Weighted Anderson clusters for the spin-(1, ½) Heisenberg chain with four-spin exchange

Each cell n ∈ ℤ has spins aₙ and bₙ of lengths 1 and ½ (ħ = 1), and

H = Σₙ [aₙ·bₙ + bₙ·aₙ₊₁ − (aₙ·bₙ)(aₙ₊₁·bₙ₊₁) − (bₙ·aₙ₊₁)(bₙ₊₁·aₙ₊₂)].

Bound the ground-state energy per cell, e, by sharing each coupling among its copies in a finite cluster, equally and then optimally.

Gaps come from the printed, rounded bounds.

If the translates of K add up to H, then e is at least K's lowest level. All bounds are verified and rounded outwards. On the consecutive sites b₁, a₂, b₂, a₃, b₃ (written b₁…b₃), equal shares give

K = (1/2) (a₂·b₂ + a₃·b₃ + b₁·a₂ + b₂·a₃) − (a₂·b₂)(a₃·b₃) − (b₁·a₂)(b₂·a₃).

The sectors of K begin at −(9 + √13)/4 ≈ −3.1514 for total spin ½ (6 multiplets), −2 for 3/2 (7), 0.5 for 5/2 (4) and 0.5 for 7/2 (1). So e ≥ −3.152.

The lowest multiplet has ⟨a₂·b₂⟩ = −0.72 and ⟨a₃·b₃⟩ = −0.94; ⟨b₁·a₂⟩ = −0.94 and ⟨b₂·a₃⟩ = −0.72. To first order, moving part of a positive coupling to a copy with a higher mean raises the level. Optimizing and rounding gives

K = 1.5 a₂·b₂ − 0.5 a₃·b₃ − 0.5 b₁·a₂ + 1.5 b₂·a₃ − (a₂·b₂)(a₃·b₃) − (b₁·a₂)(b₂·a₃).

The sectors of K begin at −(7 + √21)/4 ≈ −2.896 for total spin ½, −2.657 for 3/2, −1.936 for 5/2 and 0.5 for 7/2. So e ≥ −2.896.

Matrix-product states of bond dimension χ give e ≤ −2.549 (χ = 2), −2.607 (χ = 4) and −2.611 (χ = 8 to 48). For 8 of the 13 clusters tried, picked by their results, the table has the lower bound with equal shares, that level's total spin, and the bound with optimized shares. A gap is the distance to −2.611 as a fraction of |e| ≈ 2.611.

cluster | spins | states | equal shares | total spin | gap | optimized | gap | time
a₁…a₃ | 5 | 108 | −2.75 | 2 | 5.3% | −2.750 | 5.3% | 0.01 s
a₁…b₃ | 6 | 216 | −2.840 | 3/2 | 8.8% | −2.733 | 4.7% | 0.08 s
a₁…a₄ | 7 | 648 | −2.679 | 5/2 | 2.6% | −2.645 | 1.3% | 0.2 s
a₁…b₄ | 8 | 1296 | −2.765 | 2 | 5.9% | −2.644 | 1.3% | 0.4 s
b₁…b₅ | 9 | 2592 | −2.858 | 3/2 | 9.5% | −2.644 | 1.3% | 1 s
a₁…a₅ | 9 | 3888 | −2.658 | 3 | 1.8% | −2.630 | 0.73% | 6 s
a₁…b₅ | 10 | 7776 | −2.730 | 5/2 | 4.6% | −2.630 | 0.73% | 8 s
b₁…b₆ | 11 | 15552 | −2.803 | 2 | 7.4% | −2.629 (unconverged) | 0.69% | 12 s

So −2.629 ≤ e ≤ −2.611. The lower bound comes from the row b₁…b₆, by a separate certificate that is not printed. Optimized, a₁…a₄ already beats the −2.658 of nine spins with equal shares. On b₁…b₅ optimizing gains 0.214. With the rest kept equal, reweighting aₙ·bₙ and bₙ·aₙ₊₁ alone recovers 78% of the unrounded gain; (aₙ·bₙ)(aₙ₊₁·bₙ₊₁) and (bₙ·aₙ₊₁)(bₙ₊₁·aₙ₊₂) alone, 52% (separate gains need not add up).

On a₁…b₅, the rounded shares below, listed from left to right, prove e ≥ −2.630. At the optimum, some state of the lowest level gives all copies of a term one mean. The means are uncertified.

term | copies' means at equal shares | new shares | common mean at the optimum | trial state
aₙ·bₙ | −0.64, −0.59, −0.60, −0.73, −0.95 | −0.34, 0.31, 0.86, 0.18, −0.01 | −0.713 | −0.713
bₙ·aₙ₊₁ | −0.80, −0.81, −0.79, −0.69 | 0.17, 0.84, 0.34, −0.35 | −0.715 | −0.713
(aₙ·bₙ)(aₙ₊₁·bₙ₊₁) | 0.50, 0.46, 0.53, 0.74 | −0.62, −0.47, 0.11, −0.02 | 0.599 | 0.592
(bₙ·aₙ₊₁)(bₙ₊₁·aₙ₊₂) | 0.74, 0.71, 0.64 | 0.1, −0.45, −0.65 | 0.602 | 0.592

Periodic rings have the uncertified energies per cell −2.6242 for 4 cells (inside [−2.629, −2.611]), −2.6150 for 5 (inside) and −2.6126 for 6 (inside).

With coupling J on (aₙ·bₙ)(aₙ₊₁·bₙ₊₁) and (bₙ·aₙ₊₁)(bₙ₊₁·aₙ₊₂), the cluster b₁…b₃ has these rounded best shares. The upper bounds use χ ≤ 16.

J | equal-share bound | shares of aₙ·bₙ | bₙ·aₙ₊₁ | e ≥ | e ≤
−0.25 | −2.049 | 1.125, −0.125 | −0.125, 1.125 | −1.839 | −1.735
−0.5 | −2.413 | 1.25, −0.25 | −0.25, 1.25 | −2.186 | −2.023
−1.5 | −3.901 | 1.75, −0.75 | −0.75, 1.75 | −3.620 | −3.206
−2 | −4.658 | 2, −1 | −1, 2 | −4.351 | −3.805